The lowest level of charges 7 and 5 in a plane at R = 0.054, by local energies

In atomic units and in the 2D continuum, one electron has h = −∇²/2 − 7/r₁ − 5/r₂, with the two centres fixed 0.054 apart. Bound its lowest energy E.

Final and intermediate bounds are rounded outwards (lower ones down, upper ones up), with their coefficients and those of P rounded in the safe direction. Gaps come from the printed bounds.

1. The united atom. Giving the centres 7/12 and 5/12 of the kinetic energy makes h an average of two atoms of charge 12, whose lowest level here has n = 1/2: E ≥ −12²/(1/2) = −288.

2. Separation. Put ξ = (r₁ + r₂)/0.054, η = (r₂ − r₁)/0.054, x = (1 − η)/2 and ψ = (ξ + c)^σ·e^(βη − pξ)P(x), with σ = 0.648/(2p) − 1/2. Then hψ/ψ + 2p²/0.054² = (GP/P − f)/(2r₁r₂), where y = 1/(ξ + c),
f = σ[2pc + σ − 2(p(c² − 1) + c(σ − 1/2))y + (σ − 1)(c² − 1)y²] and GP = x(1 − x)(4(p² − β²)P + 4βP′ − P″) + (1 − 2x)((β − 0.108)P − (1/2)P′).
By Barta's inequality, P > 0 and GP ≥ P·max f prove that h is at least −2p²/R², with R the distance between the centres. P comes from the power series, and a polynomial is nonnegative on [0, 1] if its coefficients' running sums are.
At p = 0.57, σ = 0.648/1.14 − 1/2 ≈ 0.068421, and c = 1 gives f ≤ 0.083 + 0.060y ≤ 0.113 for 0 < y ≤ 1/2.
With β = 0.2, P = 1 − 0.05x + 0.29x² has GP − 0.113P = 0.004 − 0.00335x + 0.47053x² − 0.129896x³ − 0.330484x⁴, with running sums 0.004, 0.00065, 0.47118, 0.341284, 0.0108.
So E ≥ −2·0.57²/0.054² = −18050/81 ≥ −222.840.
At p = 0.555, σ = 0.648/1.11 − 1/2 ≈ 0.083784, and c = 1.3 gives f ≤ 0.1280 + 0.0265y − 0.0529y² ≤ 0.1314 for 0 < y ≤ 1/2.3.
With β = 0.2, P = 1 − 0.079x + 0.249x² + 0.041x³ has GP − 0.1314P = 0.0001 + 0.0020126x − 0.0019705x² + 0.3732174x³ − 0.3289408x⁴ − 0.0439561x⁵, with running sums 0.0001, 0.0021126, 0.0001421, 0.3733595, 0.0444187, 0.0004626.
So E ≥ −2·0.555²/0.054² = −34225/162 ≥ −211.266.
At p = 0.5484, σ = 0.648/1.0968 − 1/2 ≈ 0.090810, and c = 1.25 gives f ≤ 0.13275 + 0.03688y − 0.04644y² ≤ 0.14008 for 0 < y ≤ 1/2.25.
With β = 0.1, P = 1 − 0.2962x + 0.2693x² − 0.0188x³ + 0.0184x⁴ has GP − 0.14008P = 0.00002 + 0.000251536x + 0.000060830912x² − 0.00004762528x³ + 0.008322801856x⁴ + 0.014116892928x⁵ − 0.021398652416x⁶, with running sums 0.00002, 0.000271536, 0.000332366912, 0.000284741632, 0.008607543488, 0.022724436416, 0.001325784.
So E ≥ −2·0.5484²/0.054² ≥ −206.271.
At p = 0.548, σ = 0.648/1.096 − 1/2 ≈ 0.091241, and c = 1.25 gives f ≤ 0.13333 + 0.03699y − 0.04664y² ≤ 0.14067 for 0 < y ≤ 1/2.25.
With β = 0.2, P = 1 − 0.09734x + 0.22891x² + 0.02986x³ + 0.0193x⁴ + 0.00379x⁵ + 0.00101x⁶ has GP − 0.14067P = 0.0000115378x + 0.00001954486x² + 0.0000719938x³ − 0.0000666158x⁴ + 0.00008909974x⁵ + 0.00915222314x⁶ − 0.00792842048x⁷ − 0.00105162816x⁸, with running sums 0, 0.0000115378, 0.00003108266, 0.00010307646, 0.00003646066, 0.0001255604, 0.00927778354, 0.00134936306, 0.0002977349.
So E ≥ −2·0.548²/0.054² ≥ −205.970.

3. The reverse inequality. If GP ≤ fP everywhere, ψ is a trial state with energy at most −2p²/0.054². With c = 1.25, p = 0.5441 gives f ≥ 0.138991 + 0.038114y − 0.048579y² ≥ 0.13899.
With β = 0.1, P = 1 − 0.29398x + 0.26394x² − 0.0186x³ + 0.01746x⁴ + 0.00016x⁵ + 0.00054x⁶ + 0.00002x⁷ has GP − 0.13899P = −0.0000006398x − 0.0000412735752x² + 0.0000055355808x³ − 0.0001244478696x⁴ + 0.0000789449944x⁵ − 0.000365115452x⁶ + 0.0001804883112x⁷ − 0.0006506532048x⁸ − 0.0000228835848x⁹, with running sums 0, −0.0000006398, −0.0000419133752, −0.0000363777944, −0.000160825664, −0.0000818806696, −0.0004469961216, −0.0002665078104, −0.0009171610152, −0.0009400446.
So E ≤ −2·0.5441²/0.054² ≤ −203.048.

Result: −205.970 ≤ E ≤ −203.048. Relative to the trial state's total binding, 203.048, the gaps are 41.8% (united atom), 9.7% (P of degree 2), 4.0% (P of degree 3), 1.6% (P of degree 4) and 1.4% (P of degree 6). Numerical separation gives −205.833 (uncertified), 0.137 above the lower bound and 2.785 below the upper. At p = 0.548, the best functions of ξ and η would have max f ≈ 0.140483 and min GP/P ≈ 0.140850 (uncertified), where the proof has 0.14067 for both.
With the centres' own energy 35/0.054, the total lies between 442.178 and 445.101, at least 540.178 above the separated limit −98.

Second case. One electron has h = −∇²/2 − 7/r₁ − 5/r₂, with the two centres fixed 0.11 apart.

1. The united atom. As in the last case.

2. Separation. Put ξ = (r₁ + r₂)/0.11, η = (r₂ − r₁)/0.11, x = (1 − η)/2 and ψ = (ξ + c)^σ·e^(βη − pξ)P(x), with σ = 1.32/(2p) − 1/2. Then hψ/ψ + 2p²/0.11² = (GP/P − f)/(2r₁r₂), where y = 1/(ξ + c),
f = σ[2pc + σ − 2(p(c² − 1) + c(σ − 1/2))y + (σ − 1)(c² − 1)y²] and GP = x(1 − x)(4(p² − β²)P + 4βP′ − P″) + (1 − 2x)((β − 0.22)P − (1/2)P′).
At p = 1.04, σ = 1.32/2.08 − 1/2 ≈ 0.13462, and c = 1 gives f ≤ 0.299 + 0.099y ≤ 0.349 for 0 < y ≤ 1/2.
With β = 0.3, P = 1 − 0.54x + 0.92x² has GP − 0.349P = 0.001 + 0.00366x + 0.266664x² + 3.435744x³ − 3.649088x⁴, with running sums 0.001, 0.00466, 0.271324, 3.707068, 0.05798.
So E ≥ −2·1.04²/0.11² = −21632/121 ≥ −178.777.
At p = 0.99, σ = 1.32/1.98 − 1/2 ≈ 0.16667, and c = 1.13 gives f ≤ 0.4007 + 0.0342y − 0.0384y² ≤ 0.4084 for 0 < y ≤ 1/2.13.
With β = 0.3, P = 1 − 0.657x + 0.723x² − 0.082x³ + 0.146x⁴ has GP − 0.4084P = 0.0001 + 0.0017588x − 0.001296x² + 0.0122008x³ + 0.4310516x⁴ + 0.0876112x⁵ − 0.5198184x⁶, with running sums 0.0001, 0.0018588, 0.0005628, 0.0127636, 0.4438152, 0.5314264, 0.011608.
So E ≥ −2·0.99²/0.11² = −162.
At p = 0.9819, σ = 1.32/1.9638 − 1/2 ≈ 0.17217, and c = 1.13 gives f ≤ 0.41170 + 0.03394y − 0.03946y² ≤ 0.41900 for 0 < y ≤ 1/2.13.
With β = 0.2, P = 1 − 0.878x + 0.8471x² − 0.2537x³ + 0.1624x⁴ − 0.0188x⁵ + 0.0148x⁶ has GP − 0.41900P = 0.00025244x − 0.00013350632x² + 0.000968460044x³ − 0.000600292352x⁴ − 0.000412805916x⁵ + 0.001983108272x⁶ + 0.053754750784x⁷ − 0.054708354512x⁸, with running sums 0, 0.00025244, 0.00011893368, 0.001087393724, 0.000487101372, 0.000074295456, 0.002057403728, 0.055812154512, 0.0011038.
So E ≥ −2·0.9819²/0.11² ≥ −159.360.

3. The reverse inequality. If GP ≤ fP everywhere, ψ is a trial state with energy at most −2p²/0.11². With c = 1.13, p = 0.9755 gives f ≥ 0.420464 + 0.033674y − 0.040261y² ≥ 0.42046.
With β = 0.2, P = 1 − 0.88092x + 0.82959x² − 0.2545x³ + 0.15385x⁴ − 0.02072x⁵ + 0.01246x⁶ − 0.00114x⁷ has GP − 0.42046P = −0.0000149768x − 0.00003658032x² − 0.00005795549x³ − 0.00005163109x⁴ − 0.00009182045x⁵ + 0.00024884583x⁶ − 0.00006389042x⁷ − 0.0432526536x⁸ + 0.00415689714x⁹, with running sums 0, −0.0000149768, −0.00005155712, −0.00010951261, −0.0001611437, −0.00025296415, −0.00000411832, −0.00006800874, −0.04332066234, −0.0391637652.
So E ≤ −2·0.9755²/0.11² ≤ −157.289.

Result: −159.360 ≤ E ≤ −157.289. Relative to the trial state's total binding, 157.289, the gaps are 83.1% (united atom), 13.7% (P of degree 2), 3.0% (P of degree 4) and 1.3% (P of degree 6). Numerical separation gives −159.216 (uncertified). At p = 0.9819, the best functions of ξ and η would have max f ≈ 0.418899 and min GP/P ≈ 0.419859 (uncertified), where the proof has 0.41900 for both.
With the centres' own energy 35/0.11, the total lies between 158.821 and 160.893, at least 256.821 above the separated limit −98.